Ground-state bootstrap of a soft mode with two components

On the whole of ℝ², with ħ = 1, H = ½(p_x² + p_y²) + V and
  V = −0.5(x² + y²) + 0.5(x² + y²)² + 2x²y² + 2(x + y) + x².
Bound the ground energy E₀ on both sides.

Bounds, including derived ones, are rounded outwards (lower ones down, upper ones up). Widths, growth factors and percentages come from the printed numbers, and keep two significant digits.

Expanded, V = 0.5x⁴ + 3x²y² + 0.5y⁴ + 0.5x² − 0.5y² + 2x + 2y. The partial derivatives of V are
  V_x = 2x³ + 6xy² + x + 2
  V_y = 6x²y + 2y³ − y + 2
Stationarity, ⟨[H, O]⟩ = 0, gives
  O = xp_x: ⟨p_x²⟩ = 2⟨x⁴⟩ + 6⟨x²y²⟩ + ⟨x²⟩ + 2⟨x⟩
  O = yp_y: ⟨p_y²⟩ = 6⟨x²y²⟩ + 2⟨y⁴⟩ − ⟨y²⟩ + 2⟨y⟩
  O = p_x: 2⟨x³⟩ + 6⟨xy²⟩ + ⟨x⟩ + 2 = 0
  O = p_y: 6⟨x²y⟩ + 2⟨y³⟩ − ⟨y⟩ + 2 = 0
So E₀ = ⟨ε⟩, with ε = 1.5x⁴ + 9x²y² + 1.5y⁴ + x² − y² + 3x + 3y.

Every state has ⟨O†O⟩ ≥ 0, and the ground state also has ⟨O†[H, O]⟩ ≥ 0, as O cannot lower its energy. For O = ∂_x + W, with a polynomial W, these are ⟨P⟩ ≥ 0 and ⟨N⟩ ≥ 0, where
  P = xV_x + W² − W_x, N = ½V_xx − 2WV_x + 0.5|∇W|², and likewise in the other variables.

From below:
  O = ∂_x + 0.9 + 1.5x − 0.2x² − 0.9xy − 0.2y²: P₁ = 2.04x⁴ + 0.36x³y + 6.89x²y² + 0.36xy³ + 0.04y⁴ − 0.6x³ − 2.7x²y − 0.6xy² + 2.89x² − 1.62xy − 0.36y² + 5.1x + 0.9y − 0.69
  O = ∂_y + 1.1 − 0.2x + 0.7y − 0.6x² − 0.6xy − 0.6y²: P₂ = 0.36x⁴ + 0.72x³y + 7.08x²y² + 0.72xy³ + 2.36y⁴ + 0.24x³ − 0.6x²y − 0.6xy² − 0.84y³ − 1.28x² − 1.6xy − 1.83y² + 0.16x + 4.74y + 0.51
  ε − 0.5P₁ − 0.5P₂ = 0.3x⁴ − 0.54x³y + 2.015x²y² − 0.54xy³ + 0.3y⁴ + 0.18x³ + 1.65x²y + 0.6xy² + 0.42y³ + 0.195x² + 1.61xy + 0.095y² + 0.37x + 0.18y + 0.09
This equals −0.14 + vᵀGv, where the positive pivots of G's Gaussian elimination show that it is a sum of squares:
  v = (y², xy, x², y, x, 1), G = [0.3, −0.27, 0.25, 0.21, 0.06, −0.12; −0.27, 1.515, −0.27, 0.24, 0.68, 0.52; 0.25, −0.27, 0.3, 0.145, 0.09, −0.15; 0.21, 0.24, 0.145, 0.335, 0.285, 0.09; 0.06, 0.68, 0.09, 0.285, 0.495, 0.185; −0.12, 0.52, −0.15, 0.09, 0.185, 0.23], pivots ≈ 0.30, 1.3, 0.090, 0.041, 0.010, 0.0085
Hence E₀ ≥ −0.14.

From above:
  O = ∂_x + 3x + 0.2y: N₃ = −12x⁴ − 0.8x³y − 36x²y² − 2.4xy³ − 3x² − 0.4xy + 3y² − 12x − 0.8y + 5.02
  O = ∂_y + 0.2x + 2.7y: N₄ = −2.4x³y − 32.4x²y² − 0.8xy³ − 10.8y⁴ + 3x² + 0.4xy + 8.4y² − 0.8x − 10.8y + 3.165
  −ε − 0.18N₃ − 0.22N₄ + 0.24V_x + 0.51V_y = 0.66x⁴ + 0.672x³y + 4.608x²y² + 0.608xy³ + 0.876y⁴ + 0.48x³ + 3.06x²y + 1.44xy² + 1.02y³ − 1.12x² − 0.016xy − 1.388y² − 0.424x − 0.99y − 0.0999
This equals −1.07 + vᵀGv:
  v = (y², xy, x², y, x, 1), G = [0.876, 0.304, 0.73, 0.51, 0.23, −0.88; 0.304, 3.148, 0.336, 0.49, 1.1, −0.25; 0.73, 0.336, 0.66, 0.43, 0.24, −0.77; 0.51, 0.49, 0.43, 0.372, 0.242, −0.495; 0.23, 1.1, 0.24, 0.242, 0.42, −0.212; −0.88, −0.25, −0.77, −0.495, −0.212, 0.9701], pivots ≈ 0.88, 3.0, 0.049, 0.043, 0.0084, 0.025
Hence E₀ ≤ 1.07.

Give weight 1 to x and y and weight 2 to each momentum. Both conditions, for all O up to a total weight, and stationarity, for products of two such O, form a semidefinite program in the moments. Its least and greatest ⟨H⟩ bound E₀, and its duals are checked exactly. The width between the bounds is relative to the zero-point energy, E₀ − min V ≈ 2.44.

constraints | free moments | lower | upper | width | seconds
⟨V⟩ with position moments only | 14 | −2.3138 | none | — | 0.02
weight 2, without ⟨O†[H, O]⟩ ≥ 0 | 11 | −0.09 | none | — | 0.03
weight 2 (8 operators) | 17 | −0.09 | 0.86 | 0.39 | 0.04
weight 3 (16 operators) | 35 | 0.1182 | 0.149 | 0.013 | 0.1
weight 4 (30 operators) | 52 | 0.124510 | 0.12526 | 3.1×10⁻⁴ | 0.5
weight 5 (50 operators) | 85 | 0.12454561 | 0.12454633 | 3.0×10⁻⁷ | 3

Trial states give E₀ ≤ 0.210 (Hartree product) and E₀ ≤ 0.12454569 (44 oscillator states a variable). The bootstrap's upper bound passes the first at weight 3.

With constraints left out at weight 4, each bound's distance from the opposite end of the best interval, [0.12454561, 0.12454569], grows by the factor in brackets:

restriction | lower | upper
no product of two momenta | 0.12437 (×4.9) | 0.1257 (×1.6)
no O above weight 2 mixes variables | 0.106 (×520) | 0.177 (×73)
⟨O†O⟩ only without momenta | 0.007 (×3300) | 0.218 (×130)
no O of weight 4 acts on x | 0.1229 (×46) | 0.144 (×27)
no O of weight 4 acts on y | 0.1225 (×57) | 0.143 (×26)

The same constraints bound other means. The further columns are uncertified.

mean of | certified at weight 4 | a loose optimum at weight 2, without ⟨O†[H, O]⟩ ≥ 0 | Hartree product state
x | [−0.34877, −0.34814] | −0.38 | −0.31
y | [−0.67592, −0.67495] | −0.59 | −0.67
x² | [0.33045, 0.33120] | 0.40 | 0.29
y² | [0.71227, 0.71312] | 0.68 | 0.69
xy | [0.19097, 0.19150] | 0.13 | 0.21
x⁴ | [0.2978, 0.2991] | 0.39 | 0.22
p_x² | [1.28038, 1.28138] | 1.09 | 1.30

The variance of y is at least 0.255, so the dipole sum rule makes its polarizability at least 4 × 0.255² ≥ 0.260. A Gaussian with variances 0.19 and 0.23, centred at (−0.31, −0.67), gives E₀ ≤ 0.232, above the best upper bound by 4.4% of the zero-point energy. The harmonic approximation min V + ½Σω, with min V ≈ −2.314 and ω ≈ 2.11, 3.32, gives 0.401, which is provably too high.